Casimir bounds for spins 1/2 on a pair of 7-rings joined by one bond

All 14 sites have spin s = 1/2. H = Σ J Sᵢ·Sⱼ over 15 bonds:
J = 4 on 1–7, 2–3, 3–4, 4–5, 5–6, 8–9, 10–11, 11–12, 12–13, 13–14
J = −1 on 1–2, 1–8, 6–7, 8–14, 9–10
Bound E₀, the lowest of its 16,384 energies, by splitting H into solvable pieces.

Bounds are rounded outwards (lower ones down, upper ones up). Gaps, the slack and its shares come from the printed numbers.

If H is a sum of pieces, E₀ is at least the sum of their lowest eigenvalues. S(A) sums the spins on the sites A, so S(A)² = Σ s(s+1) + 2Σ Sᵢ·Sⱼ. Two such spins of sizes a and b, coupled to c (written a ⊗ b → c), have S(A)·S(B) = [c(c+1) − a(a+1) − b(b+1)]/2. Images are under (1 8)(2 14)(3 13)(4 12)(5 11)(6 10)(7 9).

Minimizing each bond, E₀ ≥ −5×(1/2)×(1/2) − 10×4×(1/2)×(1/2 + 1) = −31.25. That would need S₃·S(2,4) = −2×0.75 = −1.5, below its minimum −1.

A star is a site with some of its neighbours. A linear program shares the couplings among stars:
  4 S₃·S(2,4) ≥ −4×(1/2)×(1 + 1) = −4; likewise S₁₃·S(12,14)
  4 S₅·S(4,6) ≥ −4×(1/2)×(1 + 1) = −4; likewise S₁₁·S(10,12)
  −S₁·S₂ ≥ −(1/2)×(1/2) = −0.25; likewise S₈·S₁₄
  4 S₁·S₇ ≥ −4×(1/2)×(1/2 + 1) = −3; likewise S₈·S₉
  −S₁·S₈ ≥ −(1/2)×(1/2) = −0.25
  −S₆·S₇ ≥ −(1/2)×(1/2) = −0.25; likewise S₉·S₁₀
So E₀ ≥ −2×4 − 2×4 − 2×0.25 − 2×3 − 0.25 − 2×0.25 = −23.25.

Any state's mean energy bounds E₀ from above. A collinear state with 3, 5, 7, 9, 11, 13 down frustrates 6–7, 9–10 and gives −10×1 − 3×0.25 + 2×0.25 = −10.25. In a coupled state Sᵢ acts as gᵢS(A) (projection theorem), with g = 1 at first. Joining A to B adds the energy K times the product S(A)·S(B), where K = Σ J gᵢgⱼ over the bonds between them:
  Align S(2,4) to 1: g = 1/2.
  Align S(12,14) to 1: g = 1/2.
  S₁ with S₇, 1/2 ⊗ 1/2 → 0: product (0 − 0.75 − 0.75)/2 = −0.75, K = 4, energy −3.
  S(12,14) with S₁₃, 1 ⊗ 1/2 → 1/2: product (0.75 − 2 − 0.75)/2 = −1, K = 2×4×(1/2) = 4, energy −4; g scales by (2 − 1)/0.75 = 4/3 and −1/3.
  S₁₀ with S(12,13,14), 1/2 ⊗ 1/2 → 1: product (2 − 0.75 − 0.75)/2 = 0.25, K = 0, energy 0; g scales by 1/2 and 1/2.
  S₈ with S₉, 1/2 ⊗ 1/2 → 0: product (0 − 0.75 − 0.75)/2 = −0.75, K = 4, energy −3.
  S(2,4) with S₃, 1 ⊗ 1/2 → 1/2: product (0.75 − 2 − 0.75)/2 = −1, K = 2×4×(1/2) = 4, energy −4; g scales by (2 − 1)/0.75 = 4/3 and −1/3.
  S(2,3,4) with S₆, 1/2 ⊗ 1/2 → 1: product (2 − 0.75 − 0.75)/2 = 0.25, K = 0, energy 0; g scales by 1/2 and 1/2.
  S(2,3,4,6) with S₅, 1 ⊗ 1/2 → 1/2: product (0.75 − 2 − 0.75)/2 = −1, K = 4×(1/3) + 4×(1/2) = 10/3, energy −10/3; g scales by (2 − 1)/0.75 = 4/3 and −1/3.
  S(10,12,13,14) with S₁₁, 1 ⊗ 1/2 → 1/2: product (0.75 − 2 − 0.75)/2 = −1, K = 4×(1/2) + 4×(1/3) = 10/3, energy −10/3; g scales by (2 − 1)/0.75 = 4/3 and −1/3.
  S(2…6) with S(10…14), 1/2 ⊗ 1/2 → 0: product (0 − 0.75 − 0.75)/2 = −0.75, K = 0, energy 0.
So E₀ ≤ −2×3 − 2×4 − 2×10/3 = −62/3, with S = 0.

method | certified E₀ | relative gap to −21.5242
15 bonds | ≥ −31.250 | 45%
+ 20 stars | ≥ −23.250 | 8.0%
+ mixtures of S(A)², S(B)², S(A)·S(B) on pairs, ≤ 6 connected sites, stars or bicliques (0.2 s) | ≥ −23.250 | 8.0%
SDP, ⟨O†O⟩ ≥ 0 for O linear in the spins (49 moments, <0.1 s) | ≥ −31.596 | 47%
SDP, O quadratic (1582 moments, 3 s) | ≥ −21.5324 | 0.038%
collinear | ≤ −10.250 | 52%
coupled | ≤ −20.666 | 4.0%
diagonalization (blocks ≤ 1001, 0.8 s) | −21.5243 to −21.5242 | 0

Uncertified ⟨Sᵢ·Sⱼ⟩, averaged over images, in the ground state (coupled state in brackets): 0.039 (0.000) on 1–2, −0.742 (−0.750) on 1–7, 0.043 (0.000) on 1–8, −0.579 (−0.500) on 2–3, −0.383 (−0.500) on 3–4, −0.383 (−0.333) on 4–5, −0.578 (−0.500) on 5–6, 0.039 (0.000) on 6–7. The last split's slack, −21.5242 + 23.25 = 1.7258, divides among its pieces by how far their means in that state (from unrounded correlations) exceed their minima:
piece | mean | minimum | share with images
−S₁·S₂ | −0.04 | −0.25 | 24%
−S₆·S₇ | −0.04 | −0.25 | 24%
4 S₃·S(2,4) | −3.847 | −4 | 18%
4 S₅·S(4,6) | −3.847 | −4 | 18%
−S₁·S₈ | −0.04 | −0.25 | 12%
4 S₁·S₇ | −2.969 | −3 | 4%